Nine impenetrable particles of unequal masses

Point particles of masses 3, 6, 1, 6, 3, 2, 4, 1 and 6 keep that order in a hard box of length 1. H = −Σ(1/mᵢ)∂ᵢ², and ψ vanishes at every contact, so this is a billiard in a 9-simplex. Bound its ground energy E, in units of π².

Bounds are rounded outwards (lower ones down, upper ones up). Percentages come from the printed bounds.

Equal masses m are free fermions with E = 285/m, and adding mass lowers E, so 95/2 ≤ E ≤ 285.

Let s₀, …, s₉ be the gaps. Their product φ is positive, and its local energy Hφ/φ, whose minimum is a lower bound (Barta), is 2/(3s₀s₁) + 1/(3s₁s₂) + 2/(s₂s₃) + 1/(3s₃s₄) + 2/(3s₄s₅) + 1/(s₅s₆) + 1/(2s₆s₇) + 2/(s₇s₈) + 1/(3s₈s₉). Apply AM–GM with the weights (6, 2, 8, 2, 4, 5, 3, 7, 3)/40. The resulting monomial is least at s = (6, 8, 10, 10, 6, 9, 8, 10, 10, 3)/80, so π²E ≥ 8×40³/(3³·6¹²·7⁷·8²⁴·9⁹·10⁴⁵·12¹¹·18⁹)^(1/40), or E ≥ 68.71.

Dropping the kinetic energy of every (k + 1)-th particle turns it into a wall that may stand anywhere. A block between walls costs e/length², and by Hölder the blocks together cost at least (Σ∛e)³. Unequal blocks are triangles and tetrahedra, certified by finite elements. Their e and all cube roots are rounded down.

k | frozen particles | blocks' masses and e | cost
1 | 1, 3, 5, 7, 9 | (6) 1/6; (6) 1/6; (2) 1/2; (1) 1 | (0.550 + 0.550 + 0.793 + 1)³ ≥ 24.21
1 | 2, 4, 6, 8 | (3) 1/3; (1) 1; (3) 1/3; (4) 1/4; (6) 1/6 | (0.693 + 1 + 0.693 + 0.629 + 0.550)³ ≥ 45.30
2 | 1, 4, 7 | (6, 1) 2.475; (3, 2) 2.062; (1, 6) 2.475 | (1.352 + 1.272 + 1.352)³ ≥ 62.85
2 | 2, 5, 8 | (3) 1/3; (1, 6) 2.475; (2, 4) 1.821; (6) 1/6 | (0.693 + 1.352 + 1.221 + 0.550)³ ≥ 55.56
2 | 3, 6, 9 | (3, 6) 1.214; (6, 3) 1.214; (4, 1) 2.812 | (1.066 + 1.066 + 1.411)³ ≥ 44.47
3 | 1, 5, 9 | (6, 1, 6) 4.941; (2, 4, 1) 7.895 | (1.703 + 1.991)³ ≥ 50.40
3 | 2, 6 | (3) 1/3; (1, 6, 3) 6.416; (4, 1, 6) 5.466 | (0.693 + 1.858 + 1.761)³ ≥ 80.17
3 | 3, 7 | (3, 6) 1.214; (6, 3, 2) 4.415; (1, 6) 2.475 | (1.066 + 1.640 + 1.352)³ ≥ 66.82
3 | 4, 8 | (3, 6, 1) 6.416; (3, 2, 4) 4.873; (6) 1/6 | (1.858 + 1.695 + 0.550)³ ≥ 69.07

Each particle moves in k of its k + 1 rows, so E ≥ 24.21 + 45.30 ≥ 69.51, E ≥ (62.85 + 55.56 + 44.47)/2 ≥ 81.44 and E ≥ (50.40 + 80.17 + 66.82 + 69.07)/3 ≥ 88.82. From above, try Πsᵃ, with a power a for each gap.

gap | adjacent Σ1/m | a | Σ(1/m)/(2a − 1) | mean s
s₀ | 1/3 | 5/4 | 2/9 | 3.5/39.5 = 0.089
s₁ | 1/3 + 1/6 = 1/2 | 5/4 | 1/3 | 3.5/39.5 = 0.089
s₂ | 1/6 + 1 = 7/6 | 7/4 | 7/15 | 4.5/39.5 = 0.114
s₃ | 1 + 1/6 = 7/6 | 7/4 | 7/15 | 4.5/39.5 = 0.114
s₄ | 1/6 + 1/3 = 1/2 | 5/4 | 1/3 | 3.5/39.5 = 0.089
s₅ | 1/3 + 1/2 = 5/6 | 3/2 | 5/12 | 4/39.5 = 0.101
s₆ | 1/2 + 1/4 = 3/4 | 3/2 | 3/8 | 4/39.5 = 0.101
s₇ | 1/4 + 1 = 5/4 | 7/4 | 1/2 | 4.5/39.5 = 0.114
s₈ | 1 + 1/6 = 7/6 | 7/4 | 7/15 | 4.5/39.5 = 0.114
s₉ | 1/6 | 1 | 1/6 | 3/39.5 = 0.076

With Σ(2a + 1) = 39.5 and the fourth column's sum, Dirichlet's integral gives π²E ≤ 38.5×37.5×(1349/360)/4. A polynomial factor improves on it:

degree | terms | E ≤ | excess over 88.82 | time
0 | 1 | 137.1 | 54% | 4 ms
1 | 10 | 134.8 | 52% | 5 ms
2 | 55 | 123.7 | 39% | 8 ms
3 | 220 | 120.5 | 36% | 60 ms

So 88.82 ≤ E ≤ 120.5, where the lower bound is that of k = 3. The last trial state has the mean gaps (0.078, 0.088, 0.117, 0.117, 0.090, 0.106, 0.102, 0.120, 0.117, 0.065).